The best order of 9 unequal ions in a linear harmonic trap

9 classical particles move on the x axis: 5 of kind A (charge q = 2, trap energy x² − x), 3 of kind B (charge q = 3, trap energy 1.5x² − 0.6x) and 1 of kind C (charge q = 4, trap energy 2x² − 2x). A pair at distance r adds qq′/r. Find the order in the ground state, and enclose its energy E₀.

Bounds, including the cost of other orders, are rounded outwards (lower ones down, upper ones up), and the closest rival's energy down and its slack up. Percentages come from the printed bounds.

In a fixed order each pair energy is convex in x′ − x, so it lies above its tangent at trial positions, a constant force qq′/r². The particles then decouple. With G the net force on one from the others and the linear term, minimizing kx²/2 − Gx, where k = q, gives E ≥ E_trial − Σ (kx − G)²/(2k) for that whole order. Take BBBACAAAA at −3.173, −1.974, −0.945, −0.085, 0.842, 1.774, 2.528, 3.339, 4.299. For each later particle, a row gives the distance, the pair energy and the force on that particle.
B₁ | 1.199, 7.50626, 6.26043 | 2.228, 4.0395, 1.81306 | 3.088, 1.94301, 0.62921 | 4.015, 2.98879, 0.74441 | 4.947, 1.21286, 0.24517 | 5.701, 1.05245, 0.18461 | 6.512, 0.92138, 0.14149 | 7.472, 0.803, 0.10747
B₂ | 1.029, 8.74636, 8.49986 | 1.889, 3.17628, 1.68146 | 2.816, 4.26136, 1.51327 | 3.748, 1.60085, 0.42712 | 4.502, 1.33274, 0.29603 | 5.313, 1.12931, 0.21256 | 6.273, 0.95648, 0.15248
B₃ | 0.86, 6.97674, 8.11249 | 1.787, 6.71517, 3.75779 | 2.719, 2.20669, 0.81158 | 3.473, 1.72761, 0.49744 | 4.284, 1.40056, 0.32693 | 5.244, 1.14416, 0.21819
A₄ | 0.927, 8.62999, 9.30959 | 1.859, 2.15169, 1.15745 | 2.613, 1.53081, 0.58584 | 3.424, 1.16822, 0.34119 | 4.384, 0.91241, 0.20812
C₅ | 0.932, 8.58369, 9.20997 | 1.686, 4.74496, 2.81433 | 2.497, 3.20384, 1.28308 | 3.457, 2.31415, 0.66941
A₆ | 0.754, 5.30504, 7.03586 | 1.565, 2.55591, 1.63317 | 2.525, 1.58416, 0.62739
A₇ | 0.811, 4.93218, 6.08161 | 1.771, 2.25861, 1.27533
A₈ | 0.96, 4.16667, 4.34028
particle | G | kx | slack
B₁ | −9.52585 | −9.519 | 7.8×10⁻⁶
B₂ | −5.92235 | −5.922 | 2.0×10⁻⁸
B₃ | −2.8115 | −2.835 | 9.2×10⁻⁵
A₄ | −0.17903 | −0.17 | 2.0×10⁻⁵
C₅ | 3.34827 | 3.368 | 4.9×10⁻⁵
A₆ | 3.55487 | 3.548 | 1.2×10⁻⁵
A₇ | 5.05717 | 5.056 | 3.4×10⁻⁷
A₈ | 6.67975 | 6.678 | 7.7×10⁻⁷
A₉ | 8.59867 | 8.598 | 1.1×10⁻⁷
The rows' pair energies sum to 20.46725 + 21.20338 + 20.17093 + 14.39312 + 18.84664 + 9.44511 + 7.19079 + 4.16667, and the trap adds 52.99598. The minimum for BBBACAAAA is therefore in [168.8796, 168.8799].

trial for BBBACAAAA | lower | upper | gap/E₀
equal spacing 0.9 from −2.9, matched to the equilibrium | 151 | 171 | 12%
equilibrium rounded to 0.1 | 164.3 | 169.1 | 2.8%
equilibrium rounded to 0.01 | 168.838 | 168.882 | 0.026%
equilibrium rounded to 0.001 | 168.87968 | 168.87987 | 0.00011%

The closest rival, BBBCAAAAA, taken at −3.16, −1.96, −0.92, 0.17, 1.09, 1.81, 2.55, 3.36, 4.31, has the unbalanced forces −0.054, 0.037, 0.039, 0.056, −0.021, −0.069, 0.083, −0.147, 0.076, so it can't go below its energy less its slack, 168.993 − 0.012 = 168.981. Certifying all 504 orders at their equilibria, in interval arithmetic, took 1.4 s. The table has the lowest 14 and the highest two.
rank | order | spacings | E, at least
1 | BBBACAAAA | 1.20, 1.03, 0.86, 0.93, 0.93, 0.75, 0.81, 0.96 | 168.87985
2 | BBBCAAAAA | 1.20, 1.04, 1.09, 0.92, 0.72, 0.74, 0.81, 0.96 | 168.992
3 | BBBAACAAA | 1.20, 1.02, 0.84, 0.71, 0.92, 0.98, 0.82, 0.97 | 169.037
4 | BBABCAAAA | 1.19, 0.91, 0.84, 1.06, 0.94, 0.76, 0.81, 0.96 | 169.416
5 | BBBAAACAA | 1.19, 1.02, 0.84, 0.70, 0.70, 0.94, 1.06, 0.98 | 169.439
6 | BBABACAAA | 1.19, 0.90, 0.83, 0.83, 0.93, 0.98, 0.83, 0.97 | 169.507
7 | BABBCAAAA | 1.06, 0.91, 0.98, 1.07, 0.94, 0.76, 0.81, 0.96 | 169.822
8 | BBABAACAA | 1.19, 0.90, 0.83, 0.82, 0.71, 0.94, 1.06, 0.98 | 169.89
9 | BABBACAAA | 1.06, 0.90, 0.96, 0.84, 0.93, 0.98, 0.83, 0.97 | 169.90
10 | ABBBCAAAA | 1.10, 1.05, 0.98, 1.07, 0.94, 0.76, 0.81, 0.96 | 170.07
11 | BBBAAAACA | 1.19, 1.02, 0.84, 0.70, 0.69, 0.72, 0.98, 1.25 | 170.14
12 | BBAABCAAA | 1.19, 0.90, 0.72, 0.81, 1.06, 0.98, 0.83, 0.97 | 170.14
13 | ABBBACAAA | 1.09, 1.05, 0.97, 0.84, 0.93, 0.98, 0.83, 0.97 | 170.14
14 | BBCBAAAAA | 1.21, 1.16, 1.04, 0.83, 0.71, 0.74, 0.81, 0.96 | 170.25
503 | CAAAABABB | 1.06, 0.73, 0.69, 0.67, 0.77, 0.82, 0.85, 1.15 | 183.54
504 | CAAAAABBB | 1.06, 0.73, 0.69, 0.67, 0.66, 0.78, 0.98, 1.16 | 184.28
The first equilibrium's energy is at most 168.87986. So 168.87985 ≤ E₀ ≤ 168.87986, and the ground state is BBBACAAAA. Any other order costs at least 0.11 more, about 0.065% of E₀.